A one-dimensional cluster ABCD with contact forces

The real line holds one particle A of mass 1, one particle B of mass 1, one particle C of mass 3 and a fixed centre D. H = Σpᵢ²/2mᵢ + Σgᵢⱼδ(xᵢ − xⱼ) over six pairs (ħ = 1), where g(AB) = −3, g(AC) = −1, g(AD) = −2, g(BC) = −3, g(BD) = −1 and g(CD) = −4. Is ABCD stable, and where is the bottom E of its spectrum?

Decimal bounds, including those on the margin of stability, are rounded outwards (lower ones down, upper ones up). Percentages come from the printed bounds.

A pair of reduced mass μ has the cusp exp(−κ|x|), with κ = −μg: κ(AB) = 3 × 1/2 = 3/2, κ(AC) = 1 × 3/4 = 3/4, κ(AD) = 2 × 1 = 2, κ(BC) = 3 × 3/4 = 9/4, κ(BD) = 1 × 1 = 1 and κ(CD) = 4 × 3 = 12. So AB is bound at −½ × 3/2 × 3 = −9/4, AC is bound at −½ × 3/4 × 1 = −3/8, AD is bound at −½ × 2 × 2 = −2, BC is bound at −½ × 9/4 × 3 = −27/8, BD is bound at −½ × 1 × 1 = −1/2 and CD is bound at −½ × 12 × 4 = −24.

Share each particle's kinetic energy equally among its attractive pairs (three for A, three for B, three for C), which then have reduced masses μ(AB) = 3/2, μ(AC) = 9/4, μ(AD) = 3, μ(BC) = 9/4, μ(BD) = 3 and μ(CD) = 9. That gives E ≥ −Σμg²/2 = −195/2 = −97.5000.

Barta: E is at least the least Hψ/ψ of any positive ψ. The product ψ of the six cusps cancels every δ, and decays in each gap at the rate a = Σκ of the pairs spanning it. With vᵢ = −∂ᵢ ln ψ/mᵢ, the twelve orderings up to reflection have
ordering | a | v | Hψ/ψ = −Σ½mv² | probability
ABCD | 17/4, 6, 15 | −17/4, −7/4, −3, 0 | −385/16 | 0.1300
ABDC | 17/4, 6, 15 | −17/4, −7/4, 0, 5 | −769/16 | 0.1300
ACBD | 17/4, 71/4, 15 | −17/4, −9/2, 11/4, 0 | −691/16 | 0.0439
ACDB | 17/4, 71/4, 19/4 | −17/4, −9/2, 0, 19/4 | −811/16 | 0.1388
ADBC | 17/4, 61/4, 15 | −17/4, 0, 1/4, 5 | −745/16 | 0.0511
ADCB | 17/4, 61/4, 19/4 | −17/4, 0, 7/2, 19/4 | −619/16 | 0.1615
BACD | 19/4, 6, 15 | −19/4, −5/4, −3, 0 | −409/16 | 0.1163
BADC | 19/4, 6, 15 | −19/4, −5/4, 0, 5 | −793/16 | 0.1163
BCAD | 19/4, 61/4, 15 | −19/4, −7/2, 1/4, 0 | −475/16 | 0.0458
BDAC | 19/4, 71/4, 15 | −19/4, 0, 11/4, 5 | −841/16 | 0.0393
CABD | 15, 71/4, 15 | −5, −11/4, 11/4, 0 | −721/16 | 0.0125
CBAD | 15, 61/4, 15 | −5, −1/4, 1/4, 0 | −601/16 | 0.0145
The least value, in BDAC, proves E ≥ −841/16 = −52.5625. The probabilities go as 1/Πa, and averaging with their unrounded values gives E ≤ −40.2057.

The v need not be a gradient. Squaring ∂ᵢ + mᵢvᵢ proves E ≥ −max Σ½mv² whenever the separation speeds of two neighbours, before and after their exchange, add up to at least −2g: 6 for AB, 2 for AC, 4 for AD, 6 for BC, 2 for BD and 8 for CD. The centre D keeps v = 0. The optimum rounds to this, with v reversed and negated in mirror images.
ordering | v | Σ½mv²
ABCD | −5.55, −3.39, −3.66, 0 | 41.2407
ABDC | −4.69, −2.06, 0, 4.34 | 41.37325
ACBD | −4.53, −4.42, 1.85, 0 | 41.2763
ACDB | −3.94, −4.17, 0, 3.85 | 41.2564
ADBC | −3.81, 0, −0.06, 4.77 | 41.3892
ADCB | −3.69, 0, 3.83, 5 | 41.3114
BACD | −5.97, −2.13, −3.76, 0 | 41.2953
BADC | −5.07, −1.7, 0, 4.24 | 41.26385
BCAD | −6, −3.94, −0.31, 0 | 41.33345
BDAC | −4, 0, 2.3, 4.53 | 41.42635
CABD | −4.83, −2.94, 2, 0 | 41.31515
CBAD | −5.19, −1.25, −0.19, 0 | 41.20345
In ACDB, for instance, AC has −0.23 + 2.23 = 2 with CADB, CD has 4.17 + 3.83 = 8 with ADCB and DB has 3.85 − 1.85 = 2 with ACBD. Hence E ≥ −41.42635.

For an upper bound, let the rate in a gap depend freely on the two groups that it separates: a = 4.3 for A–BCD, 4.8 for B–ACD, 14.2 for C–ABD, 16.5 for D–ABC, 6.6 for AB–CD, 17.3 for AC–BD and 15.6 for AD–BC.
ordering | probability, rounded to sum to 1 | v | Σ½mv² | contacts Σga
ABCD | 0.1142 | −4.3, −2.3, −3.3, 0 | 28.23 | −12.9 − 19.8 − 66 = −98.7
ABDC | 0.1327 | −4.3, −2.3, 0, 71/15 | 45.50 | −12.9 − 6.6 − 56.8 = −76.3
ACBD | 0.0436 | −4.3, −13/3, 0.8, 0 | 37.73 | −4.3 − 51.9 − 16.5 = −72.7
ACDB | 0.1497 | −4.3, −13/3, 0, 4.8 | 48.93 | −4.3 − 69.2 − 4.8 = −78.3
ADBC | 0.0561 | −4.3, 0, 1.4, 71/15 | 43.83 | −8.6 − 15.6 − 42.6 = −66.8
ADCB | 0.1661 | −4.3, 0, 3.6, 4.8 | 40.21 | −8.6 − 62.4 − 14.4 = −85.4
BACD | 0.1023 | −4.8, −1.8, −3.3, 0 | 29.48 | −14.4 − 6.6 − 66 = −87
BADC | 0.1189 | −4.8, −1.8, 0, 71/15 | 46.75 | −14.4 − 13.2 − 56.8 = −84.4
BCAD | 0.0433 | −4.8, −3.6, −0.9, 0 | 31.37 | −14.4 − 15.6 − 33 = −63
BDAC | 0.0453 | −4.8, 0, 3.1, 71/15 | 49.93 | −4.8 − 34.6 − 14.2 = −53.6
CABD | 0.0132 | −71/15, −3.1, 0.8, 0 | 38.73 | −14.2 − 51.9 − 16.5 = −82.6
CBAD | 0.0146 | −71/15, −1.4, −0.9, 0 | 34.99 | −42.6 − 46.8 − 33 = −122.4
The unrounded entries give E ≤ −40.6038, and sums of 3, 8 and 24 such functions give −40.6901, −40.8547 and −40.9458 (1.3 s).

Against E ≤ −40.9458, relative gaps are 138% for shared kinetic energy, 28% for Barta and 0.88% for the unrounded v, whose bound is −41.3052 (30 ms). Uncertified, the optimum's multipliers (and the trial state) give probability 0.179 (0.174) to ADCB, 0.179 (0.165) to ACDB and 0.132 (0.132) to ABDC, the trial state's three likeliest orderings, while ⟨δ⟩ is 2.67 (2.60) for AB, 3.10 (3.05) for AC, 3.45 (3.46) for AD, 3.77 (3.63) for BC, 3.58 (3.60) for BD and 12.43 (12.41) for CD.

The same bound on the fragments gives thresholds of at least −30.9235 for A + BCD, at least −28.0790 for B + ACD, −105/4 for AB + CD, at least −7.5714 for D + ABC, at least −6.4231 for C + ABD, −43/8 for AD + BC and −7/8 for AC + BD. So ABCD is stable, by at least 10.0223, or about 24% of |E|.